Extending a lower bound as orbitals are added: two empty orbitals and two lone pairs of MgF⁻ at 2.25 Å

MgF⁻, with its nuclei 2.25 Å apart along z. We keep 4 electrons in 4 localized RHF/cc-pVDZ orbitals, and freeze the other 18. Filled in the mean field: 1 = px(F), 2 = s(Mg). Empty: 3 = py(Mg), 4 = px(Mg).

Let a_p and b_p remove an up and a down electron from orbital p, and E_pq = a_p†a_q + b_p†b_q. Then H = Σ h_pq E_pq + ½ Σ (pq|rs) (E_pq E_rs − δ_qr E_ps) is defined by these rounded integrals, with h_pq = h_qp and (pq|rs) = (qp|rs) = (rs|pq). Any others are set to zero. That can drop small repulsion integrals, apart from their mean field, which we add to h. With that and the rounding, this H is only a model of the active space. Energies are in millihartree.
h11 = −1447, h22 = −656, h33 = −575, h44 = −570, h14 = 81
(11|11) = 842, (11|22) = 169, (11|33) = 202, (11|44) = 207, (22|22) = 265, (22|33) = 241, (22|44) = 241, (33|33) = 254, (33|44) = 226, (44|44) = 254
(14|14) = 14, (23|23) = 52, (24|24) = 52, (34|34) = 14
(11|14) = −88, (22|14) = 6, (33|14) = 2, (44|14) = 4
(12|24) = 5

We have numbered the empty orbitals roughly in order of falling occupation, from a preliminary diagonalization of the whole active space. We begin with orbitals 1 to 3, dropping every term of H that has another, and then bring back orbital 4. H, E₀, the operators and the sums over orbitals always refer to the orbitals kept so far.

E₀ is the lowest energy of this finite-basis H for 4 electrons with total spin 0. ⟨H⟩ is linear in the moments γ_pq = ⟨E_pq⟩ and Γ(pq|rs) = ⟨E_pq E_rs⟩ − δ_qr γ_ps, the spin-free one- and two-electron reduced density matrices (RDMs). As H is real, we can take the state to be real, with γ_pq = γ_qp and Γ(pq|rs) = Γ(rs|pq) = Γ(qp|sr). Minimizing ⟨H⟩ over all values of the moments that meet a chosen set of necessary conditions is a semidefinite program, and gives a lower bound (the variational 2-RDM method, or bootstrap).

Our operators are the excitations E_pq, the triplet excitations M_pq = √6 b_p†a_q, the singlet pairs S_pq = b_q a_p + b_p a_q, the triplet pairs T_pq = √6 a_q a_p, the hole pairs S† and T†, and c_p = √2 a_p and c†. The square roots only clear fractions. Averaging a state over all directions of its spin leaves γ and Γ unchanged, so we always do so, for trial states too. Then γ and Γ determine the averages of our operators' products. Normal ordering gives
⟨E_pq†E_rs⟩ = δ_pr γ_qs + Γ(qp|rs)
⟨M_pq†M_rs⟩ = 3δ_pr γ_qs − Γ(qp|rs) − 2Γ(qs|rp)
⟨T_pq†T_rs⟩ = Γ(pr|qs) − Γ(ps|qr)
For holes, add 2δ_pq w_rs + 2δ_rs w_pq − δ_ps w_rq − δ_rq w_ps to each Γ(pq|rs), where w = δ − γ.

The N-representability conditions that we impose are:
- Sum rules, two for the number of electrons and one for the total spin: Σ γ_pp = 4, Σ_r Γ(pq|rr) = 3γ_pq and Σ_r Γ(pr|rq) = 0.
- Box bounds: 0 ≤ γ_pp ≤ 2, 0 ≤ Γ(pp|qq) ≤ 4, and any other γ is within ±1 and Γ within ±2.
- ⟨A†A⟩ ≥ 0 for each single operator A above.
- The square O†O has ⟨O†O⟩ ≥ 0 for every real combination O of the operators in a chosen basis, so that their moment matrix ⟨A†B⟩ is positive semidefinite. It has a block for each type of operator, and the constant 1 counts as type E. Complete blocks give the P (S, T), Q (S†, T†) and G (E, M) conditions. With only two holes, as at the start, Q alone would already be exact.

This H is small enough to diagonalize, so we do that first. To make a trial state, we take the main kets of the exact lowest state, and optimize and round their amplitudes. This trial state, which we don't normalize, gives an upper bound. In its kets, pq creates the singlet pair a_p†b_q† + a_q†b_p†, and pp creates a_p†b_p†.
ψ = 50|11 22⟩ − 9|11 33⟩
Its energy is U ≈ −2432.251, and its correlation energy, counted from its first ket, is 9.3. The orbitals hold 2.00, 1.94 and 0.06 electrons. By the gap we mean U minus the lower bound, and by a gain or loss a rise or fall of the lower bound. We also solve with complete blocks beforehand, and use that bound and E₀ to judge our progress and decide when to stop.

We start with these operators in the basis:
Complete blocks: E, M, S, T
The bound is then −2432.252.

At each step we look for single operators or small groups that would rule out the current minimizer, and shortlist them, mainly by cheap estimates that use ψ. We try each candidate by solving again, and keep the one that raises the bound most per operator. Those that we show or work through are picked afterwards: the winner, and a sample that favours large gains and violations. Choices are made before rounding, and ties or very near ties are broken arbitrarily. Gains, losses and computed bounds follow from the rounded gaps, so a very small gain or loss shows as zero. Moments, matrix entries, weights and other diagnostics are each rounded from unrounded values, so they can disagree in the last digits, or show as zero when small. Numbers are computed in floating point unless they are called proved. Proved bounds are rounded outwards, and the windows between them come from the printed numbers, as do percentages. By the minimizer we mean the optimal moments, taken near their analytic centre if they aren't unique.

We add nothing here, and accept this gap against the 0.001 that complete blocks would leave. We try removing each operator in turn, and drop 26 that add little. We keep these, with a gap of 0.001:
Block M: M23, M32

The sum-of-squares certificate for the conditions that we chose, rounded to rational numbers and verified in exact arithmetic, proves E₀ ≥ −2432.253.

With the trial state, we have proved −2432.253 ≤ E₀ ≤ −2432.251, a window of 0.002, or 0.022% of ψ's correlation energy. Our earlier diagonalization gave E₀ ≈ −2432.252, so the lower bound is off by 0.001 and the upper by 0.001.

Now bring back orbital 4, px(Mg). That can lower E₀, so the last lower bound need not hold.

As before, we first diagonalize H, solve with complete blocks, and make a trial state:
ψ = 100|11 22⟩ − 17|11 33⟩ − 16|11 44⟩ − |22 44⟩
Its energy is U ≈ −2440.285, and its correlation energy, counted from its first ket, is 17.3. The orbitals hold 2.00, 1.90, 0.05 and 0.05 electrons.

With the basis that we have, the bound is −3190.

The dual solution is a certificate: it writes ⟨H⟩ as the bound plus nonnegative terms, such as weighted squares. A term's slack is its value in ψ, so the slacks add up to the gap and show where the bound, or ψ, falls short. In a tight certificate, an operator's square can therefore have a large weight only if the operator nearly annihilates ψ. A certificate's split into squares isn't unique, so squares that we quote in different places can come from different splits.

No operator in the basis acts on the new orbital yet. So for as long as box bounds account for over 30% of the gap, we try whole classes of operators that do, and keep the class that gains most per operator if it closes at least a fifth of the gap. The gap is 750.
Terms with most slack, taking at most one from each block: 182(2 − Γ(11|14)) has 364; 174(1 + γ14) has 174; 52(2 + Γ(24|24)) has 88.
The off-diagonal moments that lower the minimizer's energy most, relative to ψ, are Γ(11|14) = 2 (0.00 in ψ; coefficient −176 in ⟨H⟩, counting every term with this moment), γ14 = −1 (0.00 in ψ; coefficient 162 in ⟨H⟩), Γ(24|24) = −2 (−0.30 in ψ; coefficient 52 in ⟨H⟩) and Γ(34|34) = −2 (0.05 in ψ; coefficient 14 in ⟨H⟩).
add | gain
E14, E24, E34 | 0
E14, E24, E34, E41, E42, E43, E44 | 216
E41, E42, E43 | 0
M14, M24, M34 | 0
M14, M24, M34, M41, M42, M43, M44 | 236
M41, M42, M43 | 0
S14, S24, S34, S44 | 66
S14†, S24†, S34†, S44† | 4
T14, T24, T34 | 0
T14†, T24†, T34† | 0
We keep M14, M24, M34, M41, M42, M43 and M44.

We try the classes once more, but the one that gains most per operator would close less than a fifth of the gap, so we leave it out.

Step 1. The gap is 514. We try 22 candidates.
Terms with most slack: 163(2 − Γ(11|14)) has 325.
Off the diagonal, the energy is lowered most by Γ(11|14) = 2 (0.00 in ψ; coefficient −176 in ⟨H⟩), γ14 = −0.69 (0.00 in ψ; coefficient 162 in ⟨H⟩) and Γ(14|22) = −2 (0.00 in ψ; coefficient 12 in ⟨H⟩).
As a check, we then solve for each operator not yet in block M, with these gains: M11 → 450; M12 → 136; M13 → 95; M21 → 67; M22 → 125; M31 → 15; M33 → 93.
The best of these is also the best of our candidates. We keep M11, which flips the spin in px(F).

Step 2. The gap is 63.8. We try 22 candidates, and show 11.
(a) The minimizer has Γ(12|42) = −2 (0.00 in ψ; coefficient 10 in ⟨H⟩), Γ(12|24) = −2 (0.00 in ψ; coefficient 10 in ⟨H⟩), γ22 = 1.90, γ44 = 0.10, Γ(12|21) = −1.90, Γ(24|24) = −0.44 and Γ(24|42) = 0. For O = E12 + 0.8 E24 + 0.5 E42,
⟨O†O⟩ = [γ22 + Γ(12|21)] + 0.64[γ44 + Γ(24|42)] + 0.25[γ22 + Γ(24|42)] + 1.6Γ(12|42) + Γ(12|24) + 0.8Γ(24|24) = 0.00 + 0.06 + 0.48 − 3.20 − 2.00 − 0.35 = −5.01, against 0.26 in ψ.
Adding E12, E24 and E42 would constrain Γ(12|24) and Γ(12|42), whose box-bound terms have slack 20 + 20 = 40. They gain 39.2.
(b) The minimizer has Γ(11|22) = 3.79 and Γ(22|44) = 0. For O = M12 − M24,
⟨O†O⟩ = [3γ22 − 2Γ(11|22) − Γ(12|21)] + [3γ44 − 2Γ(22|44) − Γ(24|42)] + 6Γ(12|42) = 0.02 + 0.30 − 12.00 = −11.68, against 0.1 in ψ.
Adding M12 would constrain Γ(12|24), Γ(12|42) and Γ(14|22), whose box-bound terms have slack 20 + 20 + 2 = 42. It gains 42.5.
(c) The minimizer has Γ(14|33) = 2 (0.00 in ψ; coefficient 4 in ⟨H⟩), Γ(13|34) = 1.86 (0.00 in ψ; coefficient 0 in ⟨H⟩), γ33 = 0.10, Γ(11|33) = 0.10, Γ(13|31) = 0.10, Γ(33|44) = 0.20 and Γ(34|43) = −0.10. For O = M13 + M43,
⟨O†O⟩ = [3γ33 − 2Γ(11|33) − Γ(13|31)] + [3γ33 − 2Γ(33|44) − Γ(34|43)] − 2[Γ(13|34) + 2Γ(14|33)] = 0.00 + 0.00 − 11.72 = −11.72, against 0.2 in ψ.
Adding M13 would constrain Γ(14|33), whose box-bound term has slack 14. It gains 23.4.
Gains from other candidates: E14 and E33 → 15.1; E21 and E24 → 18.9; E21 and E42 → 17.8; M21 → 41.3; M22 → 29.7; M33 → 29.7; S12 and S24 → 30.6; S12† and S24† → 32.1.
We keep M12, which moves an electron from s(Mg) to px(F) and flips its spin. Since M12 puts an electron into the nearly full px(F), it nearly annihilates ψ, and its square averages to only 0.0006 there. The new certificate has M12 in the square of M12 − 0.05 M42 − 0.04 M24, with weight 43, and its cross terms with M12 supply 8.0 of the coefficient 12 of Γ(14|22) in ⟨H⟩.

Step 3. The gap is 21.31. We try 22 candidates, and show 8.
(a) The minimizer has Γ(12|24) = −2 (0.00 in ψ; coefficient 10 in ⟨H⟩), γ22 = 1.90, γ44 = 0.10, Γ(11|44) = 0.01, Γ(14|22) = 0.84, Γ(14|41) = 0.00 and Γ(22|22) = 1.90. For O = M14 − M22,
⟨O†O⟩ = [3γ44 − 2Γ(11|44) − Γ(14|41)] + [3γ22 − 3Γ(22|22)] + 2[2Γ(12|24) + Γ(14|22)] = 0.28 + 0.00 − 6.32 = −6.04, against less than 0.01 in ψ.
Adding M22 would constrain Γ(12|24), whose box-bound term has slack 12.0. It gains 12.56.
(b) The minimizer has Γ(13|34) = 1.78 (0.00 in ψ; coefficient 0 in ⟨H⟩), γ33 = 0.10, Γ(14|33) = −0.64 and Γ(33|33) = 0. For O = M14 + M33,
⟨O†O⟩ = [3γ44 − 2Γ(11|44) − Γ(14|41)] + [3γ33 − 3Γ(33|33)] − 2[2Γ(13|34) + Γ(14|33)] = 0.28 + 0.30 − 5.84 = −5.26, against less than 0.01 in ψ.
Adding M33 gains 12.56.
(c) The minimizer has Γ(12|24) = −2 (0.00 in ψ; coefficient 10 in ⟨H⟩) and Γ(14|22) = 0.84 (0.00 in ψ; coefficient 12 in ⟨H⟩). For A = T12† and B = T24†,
⟨A†A⟩ = 6 − 3γ11 − 3γ22 + Γ(11|22) − Γ(12|21) = 0.25
⟨A†B⟩ = 3γ14 + Γ(12|24) − Γ(14|22) = −2.42, ⟨B†B⟩ = 6 − 3γ22 − 3γ44 + Γ(22|44) − Γ(24|42) = 0.05
So O = A + B has ⟨O†O⟩ = −4.5, against 0.16 in ψ.
Adding T12† and T24† would constrain Γ(12|24), whose box-bound term has slack 12.0. They gain 8.63.
Gains from other candidates: E13 and E43 → 10.10; E14 and E22 → 0.99; E21 and E24 → 10.73; S13 and S34 → 9.46; T13 and T34 → 8.63.
We keep M22, which flips the spin in s(Mg). The new certificate has M22 in the square of M22 − 0.55 M44 − 0.27 M14 + 0.07 M41 + …, with weight 10, and its cross terms with M22 supply 8.0 of the coefficient 10 of Γ(12|24) in ⟨H⟩.

If a square averages to −v at the minimizer, forcing it up to zero should raise the bound by about kv²/2, where k is its stiffness. A new operator often gains more than that, since it allows other squares too. One extra solve gives the stiffness of every square: 1/k = gᵀ(∇²Φ)⁻¹g, where g is the gradient of that average with respect to the independent moments, and Φ = −μ Σ log det is the interior-point solver's barrier, summed over the blocks and scalar inequalities, at the central path's point with μ = gap/200. These estimates can be a poor guide, so we leave them out at steps where box bounds account for much of the gap, and out of a step's table, or its set of worked examples, if that has an estimate far above the gap.

Step 4. The gap is 8.75. We try 22 candidates, and show 7.
Terms with most slack: the square of M34 − 0.6 M43 with weight 6.1 has 2.4; the square of M34 with weight 5.9 has 0.9.
add | lowest eigenvector of the enlarged matrix | eigenvalue −v | eigenvector's square in ψ | k | kv²/2 | gain
E13, E43 | 0.8 E43 + 0.6 E13 | −0.17 | 0.035 | 100 | 1.4 | 1.92
E21, E24 | 0.8 E21 − 0.6 E24 | −0.13 | 0.081 | 84 | 0.71 | 1.03
M13 | 0.7 M13 + 0.7 M43 | −0.34 | 0.082 | 8.7 | 0.50 | 0.46
M21 | 0.7 M24 − 0.7 M21 − 0.1 M42 + … | −0.51 | 0.15 | 10 | 1.3 | 1.54
S22, S33 | S33 + 0.2 S22 | −0.19 | 0.008 | 390 | 7.0 | 6.25
S11†, S14† | 0.7 S11† − 0.7 S14† | −0.17 | <0.001 | 220 | 3.2 | 6.33
S11†, S14†, S44† | 0.8 S11† − 0.6 S14† + 0.07 S44† | −0.18 | 0.015 | 190 | 3.1 | 6.69
We keep S11† and S14†. Since S11† puts an electron into the nearly full px(F), it nearly annihilates ψ, and its square averages to only 0.0004 there. The new certificate has S11† in the square of S11† − 0.46 S14†, with weight 149.

Step 5. The gap is 2.416. We try 22 candidates, and show 10.
Slack in each block or other part of the certificate, leaving out any that rounds to zero: M 2.36, S† 0.06.
add | eigenvector | −v | in ψ | k | kv²/2 | gain
E14, E33 | 0.8 E14 − 0.6 E33 | −0.13 | 0.046 | 19 | 0.16 | 0.176
E14, E33, E41 | 0.8 E14 − 0.7 E33 + 0.09 E41 | −0.14 | 0.059 | 15 | 0.15 | 0.246
E21, E24, E42 | 0.9 E24 − 0.5 E21 + 0.2 E42 | −0.039 | 0.021 | 120 | 0.091 | 0.236
M13 | 0.7 M13 + 0.7 M43 | −0.24 | 0.082 | 6.7 | 0.19 | 0.247
M21 | 0.9 M24 − 0.5 M21 − 0.2 M42 + … | −0.11 | 0.065 | 12 | 0.073 | 0.243
S22, S33, S44 | 0.7 S33 + 0.7 S44 + 0.2 S22 | −0.22 | <0.001 | 210 | 5.1 | 1.936
S22†, S33†, S44† | 0.7 S22† + 0.6 S11† + 0.4 S14† + 0.2 S44† + … | −0.057 | 0.017 | 0.0024 | <0.001 | 0.725
S44† | 0.9 S11† + 0.4 S14† + 0.06 S44† | −0.013 | 0.011 | 2400 | 0.20 | 0.361
T13, T34 | 0.8 T34 + 0.6 T13 | −0.15 | 0.057 | 10 | 0.11 | 0.147
T12†, T24† | 0.8 T12† − 0.6 T24† | −0.15 | 0.057 | 10 | 0.11 | 0.147
We keep S22, S33 and S44. To see why S33 and S22 go together, note that S33|11 33⟩ = S22|11 22⟩. These kets have amplitudes −17 and 100 in ψ, so they cancel in S33 + 0.17 S22. Its square averages to less than 0.0001 in ψ, against 0.11 for S33 alone. The new certificate has S22 in the square of S33 + 0.19 S22 + 0.17 S44, with weight 63, and its cross terms with S22 supply 49 of the coefficient 52 of Γ(23|23) in ⟨H⟩.

Step 6. The gap is 0.480. We try 18 candidates, and show 8.
add | eigenvector | −v | in ψ | k | kv²/2 | gain
E14, E33 | 0.8 E14 − 0.6 E33 | −0.12 | 0.039 | 20 | 0.14 | 0.216
E21, E24 | 0.8 E24 − 0.6 E21 | −0.010 | 0.068 | 75 | 0.004 | 0.003
M13 | 0.7 M13 + 0.6 M43 + 0.3 M34 | −0.21 | 0.023 | 0.00087 | <0.001 | 0.232
M21 | 0.9 M24 − 0.5 M21 − 0.1 M42 + … | −0.13 | 0.072 | 4.0 | 0.034 | 0.254
S13, S34 | 0.8 S34 − 0.6 S13 | −0.060 | 0.019 | 79 | 0.14 | 0.221
S12†, S24† | 0.8 S12† + 0.6 S24† | −0.059 | 0.020 | 77 | 0.13 | 0.188
T13, T34 | 0.8 T34 + 0.6 T13 | −0.18 | 0.058 | 8.8 | 0.14 | 0.221
T12†, T24† | 0.8 T12† − 0.6 T24† | −0.18 | 0.058 | 8.8 | 0.14 | 0.221
We keep M21, which moves an electron from px(F) to s(Mg) and flips its spin. The new certificate has M21 in the square of M24 − 0.16 M42 − 0.03 M21, with weight 46, and its cross terms with M21 supply 4.7 of the coefficient 12 of Γ(14|22) in ⟨H⟩.

With 16 operators added, the gap is 0.226. We stop here, and accept this gap against the 0.027 that complete blocks would leave. We try removing each operator in turn, and drop M23 and M32, which add little. The gap is then 0.226.

The sum-of-squares certificate for the conditions that we chose, rounded to rational numbers and verified in exact arithmetic, proves E₀ ≥ −2440.512. These are some of its main squares:
weight | operator | slack
94 | M14 + 0.05 M11 + … | 0.129
69 | S33 + 0.19 S22 + 0.13 S44 | 0.005
59 | M12 − 0.03 M24 + … | 0.035
46 | M24 − 0.16 M42 − 0.03 M21 | 0.014
3.8 | M34 + 0.99 M43 | 0.004
Note that M24|11 44⟩ = −M42|11 22⟩. These kets have amplitudes −16 and 100 in ψ, so they cancel in M24 − 0.16 M42. Its square averages to 0 in ψ, against 0.15 for M24 alone.

With the trial state, we have proved −2440.512 ≤ E₀ ≤ −2440.284, a window of 0.228, or 1.3% of ψ's correlation energy. Our earlier diagonalization gave E₀ ≈ −2440.302, so the lower bound is off by 0.210 and the upper by 0.018.

Here is a summary, with the gaps that complete blocks would leave, alone and with the T1 and T2 conditions (⟨O†O + OO†⟩ ≥ 0 for every cubic O):
orbitals | operators kept | gap | with P, Q and G | with T1 and T2 too
3 | 2 | 0.001 | 0.001 | 0.001
4 | 16 | 0.226 | 0.027 | 0.017